Two-dimensional Ne⁸⁺: finding a lower bound with a short, complete proof

Electrons 1 and 2 move in the xy plane around a fixed nucleus of charge 10. Their distances from it are a and b, and from each other u, and ∇ acts on the coordinates of both. E is the ground-state energy. In units of 1/10 bohr and 100 hartree
  H = −∇²/2 + V, with V = −1/a − 1/b + 1/(10u).
A large variational calculation gives E ≈ −3.77067 (computed), and the continuum starts at −2. The task is to prove a lower bound without a basis set.

Use Hylleraas's coordinates s = a + b, t = a − b and u. Let p = ab, and let c = (a² + b² − u²)/(2ab) be the cosine of the angle at the nucleus. So V = 1/(10u) − s/p, and the configurations are |t| ≤ u ≤ s. The lowest state is unique and has no nodes, so it is a function of s, t and u that is even in t. With Δ = ∇²,
  |∇s|² = 2, |∇t|² = 2, |∇u|² = 2, ∇s·∇t = 0, ∇s·∇u = s(1 − c)/u, ∇t·∇u = t(1 + c)/u, Δs = s/p, Δt = −t/p, Δu = 2/u.

The local energy of φ = exp(−S) is
  W = Hφ/φ = V + ΔS/2 − |∇S|²/2.
For any state ψ of this form, integration by parts gives ⟨ψ|H − W|ψ⟩ = ∫|∇ψ − ψ∇φ/φ|²/2 ≥ 0, so E ≥ inf W (Barta's inequality). Here S must be finite inside the region. It may have cusps, but no kink across a surface, which would add a delta function to W. To be checked by hand, the proof must be short, so allow at most 40 terms in the numerator of W minus a constant, as one fraction in s, t and u. Limits are for ε → 0⁺. Proved bounds are rounded outwards.

A beam search adds simple terms to S one at a time, within that limit, with constants sized from the variational calculation. At each step it keeps up to three forms of S, judged by their gap to the computed E and the length of the numerator, and in all it tries about 170. The steps below retrace the winning form, and show in hindsight that all but the last fall short of the final bound. Each new term is compared with others that are picked afterwards, from those that do clearly worse, or from the best few of those that are too long for the search.

Start with S = αs, for which
  W = 1/(10u) − α² + (α − 2)s/(2p).
A search over simple configurations finds a few that bound inf W from above.
  At s = 1/ε + ε, t = 1/ε, u = 1/ε (electron 2 at the nucleus, electron 1 far away, in line on the same side of the nucleus), εW tends to C₁ = α − 2, which must not be negative.
  At s = 2/ε, t = 0, u = 1/ε (both far away, 60° apart as seen from the nucleus), W tends to W₁ = −α².
So inf W ≤ W₁ + 4C₁ = −α² + 4α − 8 = −4 − (α − 2)². Whatever the coefficients, that is at most −4.

Some candidates for a term βf, with all the coefficients optimized (computed):
  f | terms in the numerator | best β | inf W
  t²/u | 12 | −0.016 | −3.942
  t²/s | 9 | −0.012 | −3.913
  t²u/(1 + s)³ | 75 | no gain (meaning under about 1% of what is left to gain)
  t⁴/s³ | 12 | −0.0029 | −3.963
  t²/(0.3 + u)² | 42 | no gain
Another candidate within the limit, ln(1 + a) + ln(1 + b), does better at this step. But the winning form has f = t²/s, for which Δf = 4/s + 4t²/s³ − 3t²/(sp), so that S = αs + βt²/s.
The optimum has α ≈ 1.97 and β ≈ −0.0122. To leave room to round the coefficients, aim for E ≥ −3.93. No short proof of that is found, so settle for E ≥ −3.95.

Round the coefficients to fractions one at a time, optimizing the rest again. Repeat with larger denominators, and keep the shortest proof found. With S = 197s/100 − t²/(100s),
  ∂S/∂s = 197/100 + t²/(100s²)
  ∂S/∂t = −t/(50s)
  ∂S/∂u = 0
  ΔS = −1/(25s) − t²/(25s³) + 197s/(100p) + 3t²/(100sp)
Multiply W + 3.95 by D = 10000s⁴u(s² − t²), which is positive, one part at a time:
  D(V + 3.95) = 1000s⁶ − 40000s⁵u − 1000s⁴t² + 39500s⁶u − 39500s⁴t²u
  DΔS/2 = 39200s⁵u + 600s³t²u + 200st⁴u
  D|∇S|²/2 = u(197s² + t²)²(s² − t²) + 4s²t²u(s² − t²)
    = 38809s⁶u − 38411s⁴t²u − 397s²t⁴u − t⁶u
  N = D(W + 3.95) = 1000s⁶ − 800s⁵u − 1000s⁴t² + 600s³t²u + 200st⁴u + 691s⁶u − 1089s⁴t²u + 397s²t⁴u + t⁶u
Take out squares, and factors that can't be negative in any configuration:
  N = 292s⁴u(s² − t²) + 1000s³(s − u)(s² − t²) + u(200s + 399s² + t²)(s² − t²)²
In the final forms, every term is a product of squares and of factors that are nonnegative in the allowed ranges, so W ≥ −3.95 everywhere, and E ≥ −3.95.